When does the finite-range well (1 − √r)²/r^(3/2) first bind in the s wave? Pointwise and averaged bounds

Take H = −∇² − g v(r) (ħ = 1, mass ½) in the continuum in three dimensions, with v(r) = (1 − √r)²/r^(3/2) for r < 1 and v = 0 beyond. Bound states with ℓ = 0 appear at g = g₁, g₂, …. Write the radial function at zero energy as f, and bound g₁ by iterating from f₀ = 1 − r/2. Compare the start 1 − r²/3, and the case of ℓ = 1.

Bounds are rounded outwards (lower ones down, upper ones up), and Temple's parameter ρ is rounded down. Errors and gaps come from the printed numbers.

Let h = Gf be the bounded solution of −h″ − 2h′/r = v f on r ≤ 1 with h′(1) = −h(1), which joins on to the radial function 1/r outside. G has a positive kernel and eigenvalues 1/gⱼ, so g₁ lies between the extremes of f/Gf for any positive f (Collatz–Wielandt). Put fₙ₊₁ = Gfₙ.

v f₀ = 1/r^(3/2) − 2/r + 1/(2√r) + 1 − √r/2
f₁ = 19/30 − 4√r/3 + r − 2r^(3/2)/15 − r²/6 + 2r^(5/2)/35
f₀/f₁ has its minimum 1/(19/30) = 30/19 ≈ 1.5789 at r = 0, and has its maximum (1/2)/(2/35) = 35/4 = 8.75 at r = 1.
v f₁ = 19/(30r^(3/2)) − 13/(5r) + 43/(10√r) − 52/15 + 11√r/10 + 9r/35 − 59r^(3/2)/210 + 2r²/35
f₂ = 1909/7350 − 38√r/45 + 13r/10 − 86r^(3/2)/75 + 26r²/45 − 22r^(5/2)/175 − 3r³/140 + 118r^(7/2)/6615 − r⁴/350
f₁/f₂ has its minimum (19/30)/(1909/7350) = 4655/1909 ≈ 2.4384 at r = 0, and has its maximum (2/35)/(269/18900) = 1080/269 ≈ 4.0149 at r = 1.
v f₂ = 1909/(7350r^(3/2)) − 15037/(11025r) + 35816/(11025√r) − 1033/225 + 1877√r/450 − 3824r/1575 + 727r^(3/2)/900 − 4301r²/66150 − 7933r^(5/2)/132300 + 779r³/33075 − r^(7/2)/350
f₃ = 1689263/18711000 − 3818√r/11025 + 15037r/22050 − 143264r^(3/2)/165375 + 1033r²/1350 − 3754r^(5/2)/7875 + 956r³/4725 − 727r^(7/2)/14175 + 4301r⁴/1323000 + 7933r^(9/2)/3274425 − 779r⁵/992250 + 2r^(11/2)/25025
f₂/f₃ has its minimum (1909/7350)/(1689263/18711000) = 34018380/11824841 ≈ 2.8769 at r = 0, and has its maximum (269/18900)/(9293/2252250) = 192335/55758 ≈ 3.4495 at r = 1. Then f₄ is found in the same way, but not written out.

G is symmetric, so aᵢ₊ⱼ = ∫₀¹ r² v fᵢ fⱼ dr depends only on i + j, and each aₖ/aₖ₊₁ is a Rayleigh quotient above g₁.
a₀ = 2/3 − 1 + 2/3 − 3/14 − 1/8 + 1/18 = 25/504 ≈ 0.04960317
a₁ = 2659/207900 ≈ 0.01278980, a₀/a₁ = 20625/5318 ≈ 3.878338
a₂ = 2476079/662161500 ≈ 0.003739388, a₁/a₂ = 8468915/2476079 ≈ 3.420293
a₃ ≈ 0.001135247, a₂/a₃ ≈ 3.293898
a₄ ≈ 0.0003490263, a₃/a₄ ≈ 3.252612

Temple's inequality needs a number ρ ≤ g₂. Here Tr G = ∫₀¹ r v dr = 2/3 ≈ 0.66667, so g₁ ≤ a₁/a₂ ≤ 3.421 gives g₂ ≥ 1/(2/3 − 1/3.421) ≥ 2.67, which is no use, being below g₁. Likewise Tr G² = 26/225 ≈ 0.11556 gives g₂ ≥ 5.76. With ρ = 5.76, g₁ ≥ (ρaₖ₊₁ − aₖ)/(ρaₖ₊₂ − aₖ₊₁) if the numerator is positive, and k = 0 gives about 0.0240661/0.00874907. The row for fₙ gives the extremes of fₙ₋₁/fₙ, and then Temple's lower and Rayleigh's upper bound from the unrounded moments up to a₂ₙ, each pair with its relative gap.

iterate | least ratio | greatest | gap/g₁ | Temple | Rayleigh | gap/g₁
f₁ | 1.57 | 8.75 | 222% | 2.75 | 3.43 | 21%
f₂ | 2.43 | 4.02 | 49% | 3.199 | 3.253 | 1.7%
f₃ | 2.87 | 3.45 | 18% | 3.2261 | 3.2329 | 0.21%
f₄ | 3.08 | 3.303 | 6.9% | 3.22934 | 3.23026 | 0.028%

A validated node count gives 3.229828 < g₁ < 3.229829, and g₂ ≈ 8.630. Measured from the middle of that interval, the last step divided the least ratio's error by 2.4 and Rayleigh's by 7.1. Knowing g₂ ≥ 8.63 would raise Temple's bound at f₂ to 3.2276, and cut its error from 0.95% to 0.069%.

Starting instead from f₀ = 1 − r²/3:
v f₀ = 1/r^(3/2) − 2/r + 1/√r − √r/3 + 2r/3 − r^(3/2)/3
f₁ = 208/315 − 4√r/3 + r − 4r^(3/2)/15 + 4r^(5/2)/105 − r³/18 + 4r^(7/2)/189
f₀/f₁ has its minimum 1/(208/315) = 315/208 ≈ 1.5144 at r = 0, and has its maximum (2/3)/(121/1890) = 1260/121 ≈ 10.413 at r = 1.
v f₁ = 208/(315r^(3/2)) − 836/(315r) + 1363/(315√r) − 18/5 + 23√r/15 − 8r/35 − 83r^(3/2)/630 + 23r²/135 − 37r^(5/2)/378 + 4r³/189
f₂ = 328511/1190700 − 832√r/945 + 418r/315 − 5452r^(3/2)/4725 + 3r²/5 − 92r^(5/2)/525 + 2r³/105 + 166r^(7/2)/19845 − 23r⁴/2700 + 74r^(9/2)/18711 − 2r⁵/2835
f₁/f₂ has its minimum (208/315)/(328511/1190700) = 786240/328511 ≈ 2.3933 at r = 0, and has its maximum (121/1890)/(2417/155925) = 19965/4834 ≈ 4.1301 at r = 1.
a₀ = 2/3 − 1 + 2/5 − 4/21 + 1/3 − 4/27 + 2/99 − 1/27 + 2/117 = 8329/135135 ≈ 0.06163466
a₁ = 1289059/85135050 ≈ 0.01514134, a₀/a₁ = 5247270/1289059 ≈ 4.070621
a₂ ≈ 0.00437105556, a₁/a₂ ≈ 3.464002
So a₁/a₂ gives g₁ ≤ 3.47, an error of 7.4% instead of 6.2%, and f₁/f₂ lies between 2.39 and 4.14, a gap of 54% instead of 49%.

For ℓ = 1, the radial function is r f, −h″ − 4h′/r = v f with h′(1) = −3h(1), and aᵢ₊ⱼ = ∫₀¹ r⁴ v fᵢ fⱼ dr. From f₀ = 1 − 3r/4:
v f₀ = 1/r^(3/2) − 2/r + 1/(4√r) + 3/2 − 3√r/4
f₁ = 37/180 − 4√r/7 + r/2 − r^(3/2)/27 − 3r²/20 + 3r^(5/2)/55
f₀/f₁ has its minimum 1/(37/180) = 180/37 ≈ 4.8649 at r = 0, and has its maximum (1/4)/(17/10395) = 10395/68 ≈ 152.87 at r = 1.
v f₁ = 37/(180r^(3/2)) − 619/(630r) + 2329/(1260√r) − 304/189 + 229√r/540 + 943r/2970 − 57r^(3/2)/220 + 3r²/55
f₂ = 44713/1871100 − 37√r/315 + 619r/2520 − 2329r^(3/2)/8505 + 152r²/945 − 229r^(5/2)/7425 − 943r³/53460 + 57r^(7/2)/5005 − 3r⁴/1540
f₁/f₂ has its minimum (37/180)/(44713/1871100) = 384615/44713 ≈ 8.6019 at r = 0, and has its maximum (17/10395)/(373/9729720) = 15912/373 ≈ 42.660 at r = 1.
a₀ = 2/7 − 1/2 − 1/9 + 3/5 − 15/88 − 3/16 + 9/104 = 2297/720720 ≈ 0.003187091
a₁ = 5429/64864800 ≈ 0.00008369717, a₀/a₁ = 206730/5429 ≈ 38.07884
a₂ ≈ 3.039446×10⁻⁶, a₁/a₂ ≈ 27.53698
a₃ ≈ 1.281772×10⁻⁷, a₂/a₃ ≈ 23.71284
a₄ ≈ 5.840549×10⁻⁹, a₃/a₄ ≈ 21.94609
Tr G³ = 2147/11787930 ≈ 0.00018214 and g₁ ≤ a₁/a₂ ≤ 27.54 allow ρ = 19.5. That is too low for Temple's inequality at f₂, so the least value of f₁/f₂ and the quotient a₃/a₄ leave 8.6 ≤ g₁ ≤ 22.0.